Rydberg blockade on a 17-site patch of the maple-leaf lattice, at detuning Δ = 6

17 atoms sit on a triangular grid of spacing 1 (dots are empty):
   1   2   3   .
 4   5   6   7
   8   .   9  10
11  12  13  14
  15  16  17   .
A radius of 1.3 blockades 33 pairs. No such pair may be doubly excited. In units of half the Rabi frequency, H = −Σ σˣᵢ − Δk on the allowed configurations, where k counts excited atoms and Δ = 6. Bound the lowest energy E₀.

Bounds, including those on Hψ/ψ, ⟨k⟩ and the cliques' levels, are rounded outwards (lower ones down, upper ones up). Widths come from the printed bounds.

Keeping the blockade only inside the cliques {1,2,5}, {3,6,7}, {4,8}, {9,10,14}, {11,12,15}, {13,16,17} enlarges the space, which can only lower the energy. Each clique is then a superatom whose drive grows as √size, with lowest level −(6 + √(36 + 4×3))/2 > −6.465 and −(6 + √(36 + 4×2))/2 > −6.317, so E₀ ≥ −5×6.465 − 6.317 = −38.642.

Off-diagonal elements are ≤ 0, so E₀ ≥ min Hψ/ψ for any ψ > 0 (Barta). The N(k) configurations with k excitations leave at most F(k) atoms free to be excited. Take ψ = 2.27ᵏ. Then Hψ/ψ (last column) is lowest for an excited set that leaves the most free:
k | N | such a set | its free atoms | F | −k/2.27 − 6k − 2.27F ≥
0 | 1 | {} | {1…17} | 17 | −38.59
1 | 17 | {1} | {3,6…17} | 13 | −35.96
2 | 103 | {1,3} | {8…17} | 10 | −35.59
3 | 270 | {1,8,15} | {3,6,7,9,10,13,14,17} | 8 | −37.49
4 | 297 | {1,3,8,15} | {9,10,13,14,17} | 5 | −37.12
5 | 110 | {1,3,8,10,15} | {13,17} | 2 | −36.75
6 | 6 | {1,3,8,9,15,17} | {} | 0 | −38.65
So this ψ gives E₀ ≥ −38.65. From above, ψ = 17ᵏ weights the rows by N×289ᵏ, mostly k = 5 (5.96%) and k = 6 (93.98%). The unrounded weights give ⟨k⟩ ≥ 5.939, so E₀ ≤ −(6 + 2/17)⟨k⟩ ≤ −36.33.

Now let ψ be any function of k. Barta gives E₀ ≥ −38.01 if every ratio r(k) = ψ(k+1)/ψ(k) has F(k)r(k) ≤ 38.01 − 6k − k/r(k−1). Rounding each down:
  r(0) = 38.01/17 → 2.235
  r(1) = (38.01 − 6 − 1/2.235)/13 → 2.427
  r(2) = (38.01 − 12 − 2/2.427)/10 → 2.518
  r(3) = (38.01 − 18 − 3/2.518)/8 → 2.352
  r(4) = (38.01 − 24 − 4/2.352)/5 → 2.461
  r(5) = (38.01 − 30 − 5/2.461)/2 → 2.989
and finally 38.01 − 36 − 6/2.989 ≈ 0.0026 ≥ 0. This is a tridiagonal eigenproblem with squared off-diagonals (k+1)F(k) = 17, 26, 30, 32, 25, 12. Rayleigh's upper bound replaces F(k) by its mean (k+1)N(k+1)/N(k), giving 17, 2²×103/17 ≈ 24.2, 3²×270/103 ≈ 23.6, 4²×297/270 ≈ 17.6, 5²×110/297 ≈ 9.26, 6²×6/110 ≈ 1.96.

Or each excited atom brings its own factor:
atoms | neighbours | factor | true occupation ≈
1, 15 | 1: {2,4,5} | 3.08 | 0.97
3, 17 | 3: {2,6,7} | 2.19 | 0.57
4, 11 | 4: {1,5,8} | 2.56 | <0.0001
10 | 10: {7,9,14} | 2.19 | 0.90
2, 16 | 2: {1,3,5,6} | 2.56 | <0.0001
7, 14 | 7: {3,6,9,10} | 2.56 | <0.0001
8 | 8: {4,5,11,12} | 3.08 | 0.97
5, 12 | 5: {1,2,4,6,8} | 0.29 | <0.0001
6, 13 | 6: {2,3,5,7,9} | 2.19 | 0.38
9 | 9: {6,7,10,13,14} | 2.19 | 0.07
Of the 804 configurations, none is worse than the first of these three:
  {1,6,8,10,13,15} excited, none free: −36 − 3/3.08 − 3/2.19 ≥ −38.344
  {1,3,8,10,13,15} excited, none free: −36 − 3/3.08 − 3/2.19 ≥ −38.344
  {1,3,8,10,15,17} excited, none free: −36 − 3/3.08 − 3/2.19 ≥ −38.344
So E₀ ≥ −38.344, against −38.65 with one factor.

Barta's and Rayleigh's bounds, each optimized separately, with parameters counted after symmetry and widths relative to the 1.306 that driving provably gains below −36:
  ψ(k), from the two tridiagonal eigenvalues (6 parameters): [−38.0079, −36.3545], 127%
  a factor per excited atom (10 parameters): [−38.3421, −37.2949], 80%
  × a function of k (15 parameters): [−37.5251, −37.2949], 18%
  × a factor per free atom (25 parameters, 0.3 s): [−37.3320, −37.3055], 2.0%
  × pair factors at distance 2 in the blockade graph (39 parameters, 0.3 s): [−37.3225, −37.3057], 1.3%
  eigenvector (all 804 configurations): [−37.3061, −37.3060]

Eigenvectors also give E₀ ≥ −35.8588 at Δ = 5.75 and −38.7573 at 6.25. By concavity in Δ, the ground state's ⟨k⟩ lies between 4(37.306 − 35.8588) = 5.7888 and 4(38.7573 − 37.306) = 5.8052. So a measurement finds one of the 6 maximum independent sets with probability ≥ ⟨k⟩ − 5 ≥ 0.7888 (numerically 0.81).